Eight pairs in 12 uncorrelated levels, with a repulsion that is offset near the Fermi level

A grain has 12 twofold levels at ε₁, …, ε₁₂ = 0, 2.8, 3.4, 4.6, 5.3, 5.8, 6.1, 6.8, 7.2, 8.4, 10.1, 11. With b_i† creating a pair in level i and n_i = b_i†b_i = 0 or 1, H = Σ 2ε_i n_i − Σ G_ij b_i†b_j, where G_ij = 0.2 if both i and j lie in 7…10, and −0.2 otherwise. Bound the lowest energy E of 16 electrons that are all paired (495 states).

Bounds are rounded outwards (lower ones down, upper ones up). Gaps come from the printed numbers.

The best single filling of eight levels gives E ≤ 69.6 + 0.8 = 70.4. Second-order perturbation theory lowers that by 0.2²/0.8 + 0.2²/2.2 + 0.2²/2.4 + 0.2²/3.2 + … (32 terms) ≈ 0.227, to 70.173, which the bounds below show to be over E. ⟨H⟩ is linear in the positive matrix P_ij = ⟨b_i†b_j⟩ of trace 8, and a single pair's energies are ≥ 0.16, 5.73, 6.96, 9.34, 10.71, …, so E ≥ 8·0.16 = 1.28. Yang's cap of 8·5/12 = 10/3 on P's eigenvalues gives E ≥ (10/3)·0.16 + (10/3)·5.73 + (4/3)·6.96 ≥ 28.91.

Projected BCS gives E ≤ 70.1819 and diagonalization gives E ≤ 70.1261, a gain of 0.2739 on the single filling, and gaps are shares of that. Minimizing ⟨H⟩ under more and more conditions that every state obeys (⪰ 0 marks a Gram matrix) gives lower bounds:
(1) P ⪰ 0, ⟨n_i⟩ ≤ 1 and Σ⟨n_i⟩ = 8 (78 moments, 30 ms): E ≥ 67.3376, gap 1018%. This optimum has |P(7,8)| = 0.83, above √((1 − ⟨n₇⟩)(1 − ⟨n₈⟩)) = √((1 − 1.00)(1 − 0.69)), which (2) forbids.
(2) Holes, ⟨b_i b_j†⟩ ⪰ 0 (78 moments, 40 ms): E ≥ 70.1189, gap 2.6%.
(3) Positive density matrices for all 66 sets of two levels (144 moments, 0.2 s): E ≥ 70.1189, no gain to these digits.
(4) ⟨n_i n_j⟩ ⪰ 0 and Σ_j ⟨n_i n_j⟩ = 8⟨n_i⟩ (144 moments, 0.2 s): E ≥ 70.1192, gap 2.5%. This optimum violates (5), with the eigenvalue −0.0059 at k = 8.
(5) The 24 matrices ⟨m b_i†b_j + (1 − m) b_j b_i†⟩ ⪰ 0, with m = n_k or 1 − n_k and i, j ≠ k (144 moments, 0.2 s): E ≥ 70.1221, gap 1.5%.
(6) Both halves of (5) separately, with Σ_(k≠i,j) ⟨n_k b_i†b_j⟩ = 7 P_ij for i ≠ j (804 moments, 0.8 s): E ≥ 70.1239, gap 0.80%.
At (5), dropping (2) gives 70.1105, (3) gives 70.1189 and (4) gives 70.1221.

Some of the moments at some of these optima (uncertified), beside the trial states':
optimum | (1) | (2) | (4) | (6) | projected BCS | diagonalization
⟨n₁⟩ | 1.00 | 1.00 | 1.00 | 1.00 | 1.00 | 1.00
⟨n₅⟩ | 1.00 | 0.99 | 0.99 | 0.99 | 0.99 | 0.99
⟨n₆⟩ | 1.00 | 0.99 | 0.99 | 0.99 | 0.99 | 0.99
⟨n₇⟩ | 1.00 | 0.97 | 0.97 | 0.97 | 0.98 | 0.98
⟨n₈⟩ | 0.69 | 0.89 | 0.89 | 0.89 | 0.90 | 0.90
⟨n₉⟩ | 0.25 | 0.14 | 0.13 | 0.13 | 0.13 | 0.13
⟨n₁₀⟩ | 0.05 | 0.02 | 0.02 | 0.02 | 0.02 | 0.02
⟨n₁₁⟩ | 0.00 | 0.003 | 0.003 | 0.003 | 0.0005 | 0.003
⟨n₁₂⟩ | 0.00 | 0.002 | 0.002 | 0.002 | 0.0003 | 0.002
P(8,1) | −0.35 | −0.01 | −0.01 | −0.01 | −0.01 | −0.01
P(8,7) | 0.83 | 0.05 | 0.05 | 0.05 | 0.05 | 0.05
P(8,9) | 0.42 | 0.30 | 0.29 | 0.29 | 0.27 | 0.28
P(8,10) | 0.19 | 0.11 | 0.10 | 0.09 | 0.11 | 0.09
P(8,12) | 0.00 | −0.03 | −0.03 | −0.03 | −0.01 | −0.03
P's top eigenvalue | 3.10 | 1.17 | 1.16 | 1.16 | 1.15 | 1.15

So E is 70.1239 to 70.1261, with the lower bound from step (6), whose own certificate isn't printed. Other sectors are bounded by separate runs of step (6) and of the trial states. With levels 8 and 9 blocked by single electrons (energy 6.8 + 7.2) and seven pairs in the rest, the total is 70.9208 to 70.9209. Breaking that pair changes the energy by 0.7947 to 0.7970, against 0.4 without interaction. With levels 7 and 9 blocked by single electrons (energy 6.1 + 7.2) and seven pairs in the rest, the total is 71.6142 to 71.6144. Breaking that pair changes the energy by 1.4881 to 1.4905, against 1.1 without interaction.